Weighted clusters for the SU(4) Heisenberg model on the triangular lattice

SU(4) spins, each with four colours, sit on the infinite triangular lattice. Its 2D cell has one site (A), and A(1,0) is A shifted by (1,0) cells. Each cell's three bonds are equivalent, with J = 1: A–A(1,0), A–A(0,1), A–A(1,−1).
H = Σ J Pᵢⱼ counts each bond once. Pᵢⱼ swaps two sites' colours. Bound the ground-state energy per site, e.

Bounds are rounded outwards (lower ones down, upper ones up), and a tiny safety margin can shift even round values. Unless stated otherwise, gaps and percentages come from the printed numbers.

Let p be the mean of ⟨P⟩ over the bonds. Then e = 3p. The contents of Young diagrams with at most four rows show 6p ≥ −3 on a six-arm star (A, A(1,0), A(−1,0), A(0,1), A(0,−1), A(1,−1), A(−1,1)). Multiplying by 0.5 gives e ≥ −1.5000.

Any state bounds e from above. These repeat a unit along the given cell vectors, perhaps with commuting or disjoint gates on top, so that interval arithmetic can evaluate them on the infinite lattice.
optimized unit | repeated by | e ≤
three unentangled spins | (1,1) (1,−2) | 10⁻⁶
two 8-site clusters | (3,2) (2,−4) | −0.8461
two 8-site clusters joined by seven 2-site gates | (3,2) (2,−4) | −0.8487

For Anderson's cluster bound, spread one cell's total coupling, 3 for p, over the matching terms in a cluster, to make an operator W. Averaged over its symmetry copies, ⟨W⟩ = e in the ground state, so e ≥ λ for its lowest eigenvalue λ. The weights can be tuned, and other terms added with weights that cancel over equivalent places, since neither changes that average. These are five of 30 clusters tried with tuned weights, each the best trade-off of bound and simplicity in its size range, except IV, picked as a weaker contrast:
I, a triangle with two of its nine neighbours: A, A(1,0), A(0,1), A(1,1), A(1,−1)
II, A with its six neighbours: A, A(1,0), A(−1,0), A(0,1), A(0,−1), A(1,−1), A(−1,1)
III, a triangle with five of its nine neighbours: A, A(1,0), A(0,1), A(−1,1), A(1,1), A(1,−1), A(2,0), A(2,−1)
IV, a bond with two of its eight neighbours and four further sites: A, A(1,0), A(−1,0), A(2,0), A(−1,−1), A(2,1), A(−2,1), A(3,−1)
V, a bond with its eight neighbours: A, A(1,0), A(0,1), A(1,−1), A(−1,0), A(2,0), A(0,−1), A(1,1), A(−1,1), A(2,−1)

The table has certified lower bounds on e, with the number of free weights in brackets. The gap is from a row's best bound to the best trial state's energy, relative to 1.5987, that state's depth below the infinite-temperature energy 0.75.
cluster | sites | bonds | equal weights | tuned weights | added pair terms | added three-site terms | gap | seconds
I | 5 | 7 | −2.3204 | −2.1177 (3) | none free | −2.1177 (5) | 79% | 0.1
II | 7 | 12 | −1.9014 | −1.5001 (1) | none free | −1.5001 (2) | 41% | 0.2
III | 8 | 14 | −1.9499 | −1.5001 (7) | −1.4985 (12) | −1.4783 (33) | 39% | 1
IV | 8 | 7 | −2.6509 | −2.4988 (2) | −2.4140 (3) | −2.4139 (4) | 98% | 0.4
V | 10 | 19 | −1.7456 | −1.4818 (5) | −1.4540 (11) | not run | 38% | 5
On V, tuned weights close 29% of the gap from −1.7456 and added pair terms 3.1%. The 7 sites of II beat the 8 of IV by 0.9138.

Number the sites of V from 1 to 10. Each row's terms share its weight evenly.
for | terms | equal weight | mean in a ground state of that W | tuned weight
p | 1–2 | 3/19 | 0.017 | 0.58
p | 1–3, 1–4, 2–3, 2–4 | 12/19 | −0.272 | 0.94
p | 1–5, 2–6 | 6/19 | −0.871 | 0.47
p | 1–7, 1–9, 2–8, 2–10 | 12/19 | −0.719 | 0.89
p | 3–8, 3–9, 4–7, 4–10 | 12/19 | −0.540 | 0.12
p | 5–7, 5–9, 6–8, 6–10 | 12/19 | −0.802 | 0
Equal weights let p be −0.871 on 1–5 but 0.017 on the equivalent 1–2. Tuning gives these two terms the weights 0.24 and 0.58, and both means become −0.494 in a mixture of the tuned W's lowest states. For the Young diagrams [4,2,2,2], [3,3,2,2], [6,2,1,1], [5,3,1,1], [5,2,2,1], W's lowest levels are −1.4820, −1.4816, −1.4375, −1.4331, −1.4323, and no other sector goes below the least of them. With these rounded weights, interval Cholesky factorization proves W ≥ −1.4821, so e ≥ −1.4821. The table's −1.4818 comes from a separate certificate, with the weights tuned to seven decimals.

That optimum still tells apart operators that the lattice makes equivalent. Added terms equalize the sets (a) and (b) in turn, each the best of up to four tried, using five of the six further free weights.
set | added terms | mean just before its turn | weight
(a) | P on 1–8, 1–10, 2–7, 2–9 | 0.391 | 0.15
(a) | P on 3–4 | 0.352 | −0.014
(a) | P on 3–5, 3–6, 4–5, 4–6 | 0.180 | −0.078
(a) | P on 7–9, 8–10 | −0.088 | −0.058
(b) | P on 1–6, 2–5 | 0.366 | 0.005
(b) | P on 3–7, 3–10, 4–8, 4–9 | 0.330 | −0.045
(b) | P on 7–10, 8–9 | 0.474 | 0.04
The six earlier weights are now 0.508, 0.94, 0.476, 0.957, 0.131, −0.012. With this rounding, W ≥ −1.4543, so e ≥ −1.4543, a gain of 0.0278. With unrounded weights, the two steps bring 89% and 11% of the gain. The table's −1.4540 comes from a separate certificate, with all eleven free weights tuned to seven decimals.

The best lower bound is the table's entry for V with added pair terms, whose certificate isn't printed. So −1.4540 ≤ e ≤ −0.8487, which is 0.8487 to 1.4540 below the unentangled state's 0. Diagonalizing 8 sites with periods (3,−2) (1,2) gives an uncertified −1.5000, which the lower bound rules out for the infinite lattice.